Moment hierarchy for the spin-1/2 XXZ model on an eight-coordinated tetragonal net, J = (1, 0.6, 0.5), Δ = 3

Spins 1/2 with Pauli matrices X, Y, Z sit on an infinite eight-coordinated tetragonal net. Its 3D cell has four sites (A1 to A4), and A3(0,−1,0) is A3 shifted by (0,−1,0) cells. Each cell's 16 bonds form three symmetry classes:
class 1, J₁ = 1: A1–A3(0,−1,0), A1–A3(0,−1,−1), A2–A4(1,0,0), A2–A4(1,0,−1) (making chains)
class 2, J₂ = 0.6: A1–A1(0,0,1), A2–A2(0,0,1), A3–A3(0,0,1), A4–A4(0,0,1) (making chains)
class 3, J₃ = 0.5: A1–A2, A1–A2(0,0,1), A1–A4, A1–A4(0,0,1), A2–A3, A2–A3(0,0,−1), A3–A4, A3–A4(0,0,1) (making one-dimensional strands)
H = Σ J (XᵢXⱼ + YᵢYⱼ + Δ ZᵢZⱼ) counts each bond once, with Δ = 3. Bound the ground-state energy per site, e.

Bounds and proved ranges are rounded outwards (lower ends down, upper ends up). Gaps and percentages come from the printed numbers.

Let t₁, t₂, t₃ be the means of ⟨XX + YY⟩ over each class and z₁, z₂, z₃ those of ⟨ZZ⟩ over each class. Then e = t₁ + 0.6 t₂ + t₃ + 3z₁ + 1.8 z₂ + 3z₃. Averaged over spin rotations about z, a bond has ⟨XX⟩ = ⟨YY⟩ = t/2. One bond splits into blocks with ZZ = −1 and 1, with levels −5, −1, 3 in class 1; −3, −0.6, 1.8 in class 2; −2.5, −0.5, 1.5 in class 3. Term by term, e ≥ −5 − 3 − 2 × 2.5 = −13.0000.

Any state bounds e from above. These repeat a unit along the given cell vectors, perhaps with commuting or disjoint gates on top, so that interval arithmetic can evaluate them on the infinite lattice.
optimized unit | repeated by | e ≤
eight unentangled spins | (1,1,0) (1,−1,−1) (0,0,1) | −4.2 + 10⁻⁶
eight spins with 32 commuting gates exp(−iθSᶻSᶻ), one a bond, in local axes | (1,1,0) (1,−1,−1) (0,0,1) | −4.4254
two 12-site clusters | (1,1,0) (1,−1,0) (0,0,3) | −4.3553
two 12-site clusters joined by six 4-site gates | (1,1,0) (1,−1,0) (0,0,3) | −4.3848

The matrix ⟨P†Q⟩ over any list of operators is positive semidefinite in every state. A ground state averaged over symmetries keeps its energy, so entries can be equated under translations and 16 point operations, and many vanish or coincide by spin symmetries and time reversal. Optimizing over the remaining entries, or moments, is a semidefinite program, whose dual certificate is verified in interval arithmetic. The list is centred on A1, with 1 included, and reach is the sum of an operator's sites' distances from the centre, in bonds. For example, with A1, A3(0,−1,0), A1(0,0,1), A2 as sites 0 to 3, the matrix's real part includes
P \ Q | X₀ | X₁ | X₂ | iZ₀Y₂ | iZ₀Y₃
X₀ | 1 | (1/2)t₁ | (1/2)t₂ | (1/2)t₂ | (1/2)t₃
X₁ | (1/2)t₁ | 1 | (1/2)t₁ | 0 | 0
X₂ | (1/2)t₂ | (1/2)t₁ | 1 | −z₂ | 0
iZ₀Y₂ | (1/2)t₂ | 0 | −z₂ | 1 | ⟨Y₂Y₃⟩
iZ₀Y₃ | (1/2)t₃ | 0 | 0 | ⟨Y₂Y₃⟩ | 1

rung | operators added (how many) | moments | e ≥ | relative gap to −4.4254 | seconds
1 | X, Y, Z to reach 1 (27); H's own bond strings to reach 1 (24) | 20 | −4.8213 | 8.9% | <0.1
2 | X, Y, Z to reach 4 (513); H's own bond strings to reach 3 (165) | 1111 | −4.6546 | 5.2% | 2
3 | other Pauli strings on bonds to reach 2 (102) | 1218 | −4.4851 | 1.3% | 2
4 | H's own bond strings to reach 4 (249); other Pauli strings on bonds to reach 4 (498) | 2949 | −4.4826 | 1.3% | 14

Starting from rung 3's −4.4851, each group of operators is either dropped or extended by one shell, and the extensions' gains were used to choose rung 4:
operators | e ≥ if dropped | next reach (how many) | moments | e ≥ if extended
X, Y, Z | −4.6546 | not run | – | –
H's own bond strings | −4.5600 | 4 (249) | 1707 | −4.4851
other Pauli strings on bonds | −4.6546 | 3 (330) | 1874 | −4.4826
Of the extensions that were run, that of other Pauli strings on bonds gains most, 0.0025 or 4.2% of that rung's gap.

Rung 4 raises the −13.0000 found by hand to −4.4826, with a separate certificate that isn't printed. So −4.4826 ≤ e ≤ −4.4254, which is 0.2254 to 0.2826 below the unentangled state's −4.2. Diagonalizing 16 sites with periods (1,0,1) (1,0,−3) (0,1,2) gives an uncertified −3.6785, which the upper bound rules out for the infinite lattice. Minimizing and maximizing a mean under rung 3 and e ≤ −4.4254 bounds it too.
symmetry-averaged mean | rung 4, uncertified | best trial state | proved range
t₁ | −0.373 | −0.313 | −0.581 to −0.167
t₂ | 0.029 | 0.032 | −0.073 to 0.130
t₃ | −0.189 | −0.123 | not run
z₁ | −0.922 | −0.959 | not run
z₂ | 0.843 | 0.935 | not run
z₃ | −0.897 | −0.938 | −0.971 to −0.775
XX on A1–A3 (2 steps) | 0.034 | not run | −0.092 to 0.172
XX on A1–A3(0,0,1) (2 steps) | 0.015 | not run | −0.101 to 0.130
XX on A1–A3(0,0,2) (3 steps) | −0.002 | not run | −0.142 to 0.137
XX on A1–A2(0,0,−2) (3 steps) | 0.001 | not run | not run
XX on A1–A3(−1,−1,0) (4 steps) | 0.009 | not run | not run

At other values of Δ, rung 3 and a state with commuting gates, its repeating unit and angles chosen afresh for each row, give these bounds, beside some of the rung's uncertified means:
Δ | e ≥ | e ≤ | relative gap | z₁ | z₂ | z₃ | XX on A1–A3
0 | −1.6808 | −1.5639 | 7.5% | −0.24 | 0.05 | −0.14 | 0.49
1 | −2.1706 | −1.8991 | 14% | −0.47 | 0.08 | −0.30 | 0.30
2 | −3.2144 | −3.1131 | 3.3% | −0.83 | 0.65 | −0.78 | 0.08
4 | −5.8177 | −5.7754 | 0.73% | −0.95 | 0.91 | −0.94 | 0.02
5 | −7.1762 | −7.1434 | 0.46% | −0.97 | 0.94 | −0.96 | 0.02
7 | −9.9275 | −9.9048 | 0.23% | −0.98 | 0.97 | −0.98 | 0.01